Zero-point energy of ²⁸Si¹⁴N from local energies

The ²Σ⁺ state of ²⁸Si¹⁴N, not rotating and with electron spin ignored, is modelled in cm⁻¹ on the whole line by

H = −7.226 d²/dx² + V, V = 48060y² + 2900y³ + 1000y⁴, y = 1 − e⁻ˣ < 1.

Here x = 2(r − 1.567) for a bond length r in Å, and the reduced mass 9.3321 u gives the kinetic coefficient K = 7.226. V was fitted to B3LYP/def2-TZVPP energies from 1.37 to 1.88 Å (rms error 20 cm⁻¹ about its unrounded minimum) and made to keep a single well outside that range; the rounded numbers define H.

Enclose the lowest eigenvalue E₀, and test the spectroscopic formulas for ²⁸Si¹⁴N against it. All claims are about this model, not about experiment.

Bounds, including any figure marked "at least", are rounded outwards (lower ones down, upper ones up). Slacks and percentages come from the printed numbers.

Expanding, V = 48060(x² − 0.9397x³ + 0.5136x⁴ + …). Perturbation theory then gives levels Y₀₀ + ωₑ(v + ½) − ωₑxₑ(v + ½)², with ωₑ = 2√(7.226·48060) = 1178.611997, ωₑxₑ = 6.395763 and Dunham's constant Y₀₀ = −0.003876.

A Morse curve D(y − η)² has levels (2v + 1)√(KD)(1 − η) − K(v + ½)². With D = 45988 and η = −0.0005, V minus that curve is about −0.0115 − 45.99y + 2072y² + 2900y³ + 1000y⁴, which is at least −0.27 (lowest at y = 0.011). So

E₀ ≥ √(7.226·45988)·1.0005 − 7.226/4 − 0.27 ≥ 574.6.

For A = d/dx + W(y), H = K A†A + U with U = V − KW² + K(1 − y)dW/dy, so E₀ ≥ min U. A linear W repeats the Morse comparison. A term wy² in W would cancel the 2900y³ at w ≈ 2.46, and keeps U bounded below for |w| < √(1000/7.226) = 11.8. Take

W = −0.46984 + 81.547y + 2.46y²,
U ≈ 587.6635 + 0.00784y − 11.12y² + 0.8476y³ + 956.3y⁴.

U has minima 587.6302 at y = −0.077 and 587.6321 at y = 0.076, so E₀ ≥ 587.630. That removes 99% of the Morse bound's slack. It is still 0.073 under the best upper bound below, 587.702913. In an uncertified grid solution the discarded K⟨A†A⟩ accounts for 2.6×10⁻⁵ cm⁻¹, and the rest is the mean of U above the bound.

From above, take φ = exp(−81.14x − 81.6e⁻ˣ). Integrating by parts, 163.2⟨yⁿ⁺¹⟩ = (0.92 − n)⟨yⁿ⟩ + n⟨yⁿ⁻¹⟩, so ⟨y⟩ = 0.005637, ⟨y²⟩ = 0.0061246876, ⟨y³⟩ = 2.855×10⁻⁵ and ⟨y⁴⟩ = 0.00011222. The kinetic energy is 7.226·81.14/2, and

E₀ ≤ ⟨H⟩ ≈ 293.15882 + 294.35249 + 0.08280 + 0.11222, at most 587.7064.

The local energy Hφ/φ ≈ 588.11 − 47.17y − 54.75y² + 2900y³ + 1000y⁴ has variance σ² = 11.886. Also V ≥ 46000(y + 0.001)² − 2, which puts E₁ above 1713. Temple's inequality, E₀ ≥ ⟨H⟩ − σ²/(E₁ − ⟨H⟩), then lowers ⟨H⟩ by 11.886/(1713 − 587.7064) ≈ 0.01056, to E₀ ≥ 587.6957.

Now multiply φ by a polynomial F(y). Any positive ψ gives Barta's bound E₀ ≥ min Hψ/ψ, which is the factorization with W = −ψ′/ψ; a linear program chooses F for it. Temple's bound uses the F of lowest energy (Ritz's). Each slack is the distance below 587.702913, relative to the anharmonic shift |E₀ − ωₑ/2| = 1.60.

degree ≤ | Barta | slack | Temple | slack | Ritz (upper) | time
0 | −7028.9 | 476000% | 587.6957 | 0.45% | 587.7064 | 300 ms
2 | 441.8 | 9120% | 587.6964 | 0.41% | 587.7061 | 400 ms
4 | 587.42 | 18% | 587.702901 | 0.00075% | 587.702915 | 400 ms
6 | 587.689 | 0.87% | 587.702912 | 6.3×10⁻⁵% | 587.702913 | 700 ms
8 | 587.70262 | 0.018% | 587.702912 | 6.3×10⁻⁵% | 587.702913 | 2.5 s

Barta's certificate for degree ≤ 6 is F = 1 + 0.009975y + 0.02963y² − 0.7985y³ − 0.815y⁴ − 0.52y⁵ + 1.094y⁶. Its local energy dips to 587.6894 at y = −0.159, 587.6893 at y = −0.017 and 587.6896 at y = 0.114, while φ has an rms width of 0.078 in y. Sturm's theorem shows that neither F nor (H − 587.689)(Fφ)/φ has a root with y ≤ 1.

Barta's bound passes Temple's for φ alone at degree 8. For ²⁸Si¹⁴N the best enclosure is 587.702912 ≤ E₀ ≤ 587.702913 cm⁻¹. Hence ωₑ/2 = 589.31 is too high by at least 1.6, ωₑ/2 − ωₑxₑ/4 = 587.70706 is too high by at least 0.0041 and ωₑ/2 − ωₑxₑ/4 + Y₀₀ = 587.703182 is too high by at least 0.00026.

Gaps and ratios use the printed bounds unless stated. Intermediate decimals and uncertified values are each rounded from full precision. The final lower bound is the table's at degree 6, and the worked certificates are lower rungs.